Li₂⁵⁺ along a magnetic field of 1.2e9 T

Nuclei of charges 3 and 3 are fixed on the z axis at −0.2 and 0.2, at distances r₁ and r₂ from the electron. In atomic units the nonrelativistic electron has H = ½(p + A)² − 2500 − 3/r₁ − 3/r₂, with A = 2500(−y, x, 0), so B = 5000, and the lowest Landau level is at 0. In the 3D continuum, enclose E, the lowest level with L_z = 0.

Bounds, including those on constants and percentages, are rounded outwards (lower ones down, upper ones up), as are the least and greatest depths. Gaps and percentages come from the printed numbers.

A share 0.12 of p²/2 holds the united charge's level n = 1 at −18/0.12, and lowers the Landau level by 2500(1 − √0.88) ≈ 155, so E ≥ −305.

The Landau level n costs 5000n. Let Vₙ(z) be the attraction's element between levels 0 and n. A unit charge at the origin has V₀ = 50·g, with ζ = 50·|z| and g = √π exp(ζ²) erfc ζ. That peaks at √(2500π) ≤ 88.7, where (Vₙ/V₀)² = 1/4, 9/64 and 25/256 for n = 1, 2, 3, and falls as 1/|z| − 0.0002/|z|³. On n ≥ 1, a computed matrix norm gives 1/r ≤ 1.61n√B, so the attraction uses at most 6·1.61/√5000 ≤ 0.14 of those levels' cost. Completing the square on them puts E between the lowest levels of the 1D wells V₀ (of all the nuclei) and
  W = V₀ + Y/0.86,  Y = Σ Vₙχₙ over all n ≥ 1.
Freezing z gives χₙ = Vₙ/(5000n), and Schur's test allows the smoothed χₙ = (5000n + ½p_z²)⁻¹Vₙ. The table's Y is summed from unrounded Vₙ.
z | axial attraction | V₀ | V₁ | V₂ | frozen Y | smoothed Y
0 | 30.0 | 29.9 | 0.146 | 0.0021 | 4.2e-6 | 4.4e-6
0.2 | ∞ | 273 | 133 | 100 | 6.2 | 3.1
0.205 | 607 | 212 | 77.7 | 48 | 1.6 | 1.3
0.21 | 307 | 171 | 47.8 | 25 | 0.54 | 0.58
0.22 | 157 | 121 | 20.5 | 7.5 | 0.091 | 0.13
0.24 | 81.8 | 74.7 | 5.56 | 1.1 | 0.0063 | 0.010
0.3 | 36.0 | 35.4 | 0.542 | 0.028 | 5.9e-5 | 6.8e-5
0.6 | 11.3 | 11.2 | 0.0105 | 3.6e-5 | 2.2e-8 | 2.2e-8

The nodes of u″ = −q²u, q² = 2(depth + ε), count the levels below ε. Take ε = −89.6 with the frozen W's greatest depth in each step, and ε = −50.9 with V₀'s least. Start from u′(0) = 0, by symmetry, and carry q and u′/u unrounded.
z | greatest | q | final u′/u | least | q | final u′/u
0 to 0.12 | 45.9 | 9.35i | 7.56 | 29.8 | 6.50i | 4.24
0.12 to 0.16 | 76.3 | 5.16i | 6.63 | 45.7 | 3.22i | 3.98
0.16 to 0.18 | 122 | 8.05 | 4.69 | 76 | 7.09 | 2.75
0.18 to 0.188 | 160 | 11.9 | 3.44 | 121 | 11.8 | 1.59
0.188 to 0.197 | 237 | 17.2 | 0.738 | 158 | 14.6 | −0.344
0.197 to 0.203 | 281 | 19.6 | −1.56 | 233 | 19.1 | −2.54
0.203 to 0.211 | 237 | 17.2 | −3.99 | 164 | 15.0 | −4.45
0.211 to 0.22 | 166 | 12.4 | −5.57 | 120 | 11.8 | −5.94
0.22 to 0.24 | 122 | 8.05 | −7.75 | 74.5 | 6.87 | −7.83
0.24 to 0.28 | 74.8 | 5.44i | −9.47 | 42.6 | 4.07i | −10.4
Beyond 0.28 the depths 42.8 and 0 add a node if u′/u < −9.67 and −10.1. With 0 and 1 nodes in z > 0, −89.6 ≤ E ≤ −50.9.

With fine steps, and χ₁ to χ_N smoothed and used in the trial f(z)(|0⟩ + Σχₙ|n⟩):
N | lower | upper | gap/binding | seconds
0 | −68.85 | −68.50 | 0.51% | 0.6
1 | −68.79 | −68.65 | 0.20% | 0.5
3 | −68.771 | −68.696 | 0.11% | 0.6
10 | −68.765 | −68.711 | 0.079% | 0.6
40 | −68.763 | −68.715 | 0.070% | 0.6
Relative gaps use the electron's binding energy at the best upper bound, 68.715, or about 1870 eV. The adiabatic approximation, which keeps V₀ alone, has its level between −68.506 and −68.500. So the fine steps account for a gap of at most 0.0088%, and that approximation misses between 0.30% and 0.39% of the binding. The binding energy is overstated 4.4 times by the shared kinetic energy.

The adiabatic state has ⟨V₀⟩ ≈ 86.2 and √⟨z²⟩ ≈ 0.205 (uncertified), and rms distance from the axis √(2/5000) ≈ 0.0200.

At spacing R the nuclei repel with 9/R:
R | E from | to | total from | to
0.1 | −114.04 | −113.95 | −24.04 | −23.95
0.2 | −88.00 | −87.93 | −43.00 | −42.93
0.3 | −75.21 | −75.15 | −45.21 | −45.15
0.4 | −68.77 | −68.71 | −46.27 | −46.21
0.6 | −63.69 | −63.63 | −48.69 | −48.63
0.8 | −62.00 | −61.94 | −50.75 | −50.69
1.6 | −60.03 | −59.97 | −54.41 | −54.34
These points don't bracket a minimum. A lone Li²⁺ with L_z = 0 has its lowest level between −58.13 and −58.09, below every total here.